Free energy of a mixed-spin Heisenberg cluster on a sawtooth ring of 4 triangles

Quantum spins a, c, e, g of size 3/2 and b, d, f, h of size 1/2 have H = ΣJ S·S′ = a·b + a·h + b·c + c·d + d·e + e·f + f·g + g·h − (a·c + a·g + c·e + e·g). With ħ and Boltzmann's constant 1, bound F = −T ln Z at T = 3.

Bounds are rounded outwards (lower ones down, upper ones up), and the gaps between them come from the printed numbers.

There are 4⁴ × 2⁴ = 4096 states. With X = S(S + 1) = 15/4 and 3/4, the means mₙ of Hⁿ over them are m₁ = 0, m₂ = ΣJ²XX′/3 = (8×(3/4)×(15/4) + 4×(15/4)²)/3 = 105/4 and, with four triangles, abc, agh, cde and efg, m₃ = (2/3)ΣΠ(JX) − ΣJ³XX′/6 = (2/3)(−4×675/64) − (−135/4)/6 = −45/2. Exact integer traces give the next ones as 32295/16, −88065/16, 7719405/32, −40783995/32.

Adding angular momenta, b·(a + c) ≥ −2, −c·(a + e) ≥ −9/2, −g·(a + e) ≥ −9/2, h·(a + g) ≥ −2, d·(c + e) ≥ −2 and f·(e + g) ≥ −2, so H ≥ −17. Likewise b·(a + c) ≤ 3/2, −c·(a + e) ≤ 6, −g·(a + e) ≤ 6, h·(a + g) ≤ 3/2, d·(c + e) ≤ 3/2 and f·(e + g) ≤ 3/2, so H ≤ 18.

Z/4096 is the mean over the spectrum of φ(x) = exp(−(1/3)x), whose derivatives alternate in sign. A Gauss, Radau or Lobatto rule replaces the spectrum by a few weighted nodes with the same first K moments. It fixes none, one or both of those two ends as nodes, and the others are the roots of an orthogonal polynomial. By Hermite's remainder it overestimates Z if it has a node at −17, and otherwise underestimates it.
K = 2: Radau gives (105/1261) φ(−17) + 0.9167 φ(105/68) ≈ 24.07 + 0.55, so F ≥ −34.564.
   Radau gives (432/467) φ(−35/24) + (35/467) φ(18) ≈ 1.504 + 0.0002, so F ≤ −26.178.
K = 3: Lobatto gives 0.048888 φ(−17) + 0.9138 φ(65/373) + 0.03733 φ(18) ≈ 14.132 + 0.862 + 9×10⁻⁵, so F ≥ −33.077.
   Gauss, from the roots of 28x² + 24x − 735, gives 0.4583 φ((−6 − √5181)/14) + 0.5417 φ((−6 + √5181)/14) ≈ 2.934 + 0.113, so F ≤ −28.295.
K = 4: Radau, from the roots of 27796x² − 71200x − 582915, gives 0.0169424 φ(−17) + 0.5936 φ(−3.474) + 0.38942 φ(6.036) ≈ 4.898 + 1.890 + 0.052, so F ≥ −30.722.
   Radau, from the roots of 11692x² + 43560x − 258005, gives 0.3323 φ(−6.916) + 0.6564 φ(3.191) + 0.01134 φ(18) ≈ 3.332 + 0.227 + 3×10⁻⁵, so F ≤ −28.761.
K = 5: Lobatto, from the roots of x² + 0.06796x − 21.43, gives 0.011527 φ(−17) + 0.4778 φ(−4.663) + 0.5049 φ(4.595) + 0.005759 φ(18) ≈ 3.332 + 2.261 + 0.109 + 1×10⁻⁵, so F ≥ −30.176.
   Gauss, from the roots of x³ + 2.4299x² − 74.810x − 41.284, gives 0.1371 φ(−9.702) + 0.6476 φ(−0.5444) + 0.2153 φ(7.817) ≈ 3.480 + 0.776 + 0.016, so F ≤ −29.309.
K = 6: Radau, from the roots of x³ − 2.5145x² − 62.145x + 62.405, gives 0.005773 φ(−17) + 0.2440 φ(−7.248) + 0.6052 φ(0.9805) + 0.1450 φ(8.782) ≈ 1.669 + 2.733 + 0.436 + 0.008, so F ≥ −29.688.
   Radau, from the roots of x³ + 5.9844x² − 61.567x − 119.72, gives 0.0946738 φ(−10.6945) + 0.59269 φ(−1.7365) + 0.3104 φ(6.447) + 0.002273 φ(18) ≈ 3.3452 + 1.0573 + 0.0362 + 6×10⁻⁶, so F ≤ −29.424.

Twenty traces took 16 s. Gaps are relative to −T ln 4096 − F, which is 4.60 at the last row's midpoint, and some odd K are skipped.
K | F ≥ | F ≤ | gap
6 | −29.688 | −29.424 | 5.7%
7 | −29.613 | −29.524 | 1.9%
8 | −29.564 | −29.540 | 0.52%
9 | −29.5573 | −29.5514 | 0.13%
10 | −29.5541 | −29.5527 | 0.030%
12 | −29.553648 | −29.553596 | 0.0011%
14 | −29.5536303 | −29.5536288 | 3.3×10⁻⁵%
For the lower bound at K = 6, the bond-by-bond floor −19 gives −29.774, and the floor −16.51 from a certified diagonalization gives −29.669.

The susceptibility has χT = tr M²e^(−H/T)/Z, with M = ΣSᶻ. The same rules bound that trace, on the spectrum weighted by M², and it is divided by the opposite bound on Z. The mean of M² over all states is ΣX/3 = 6, that of M²H is (2/9)ΣJXX′ = −15/2, and higher powers of H give 325/2, −10875/16, 204805/16, −5756075/64. With K = 12:
T | F ≥ | F ≤ | χT ≥ | χT ≤
12 | −100.932 | −100.931 | 6.636 | 6.637
6 | −52.184 | −52.183 | 7.253 | 7.254
3 | −29.554 | −29.553 | 8.083 | 8.084
3/2 | −20.83 | −20.80 | 7.70 | 7.87
3/4 | −18.34 | −18.02 | 4.54 | 10.26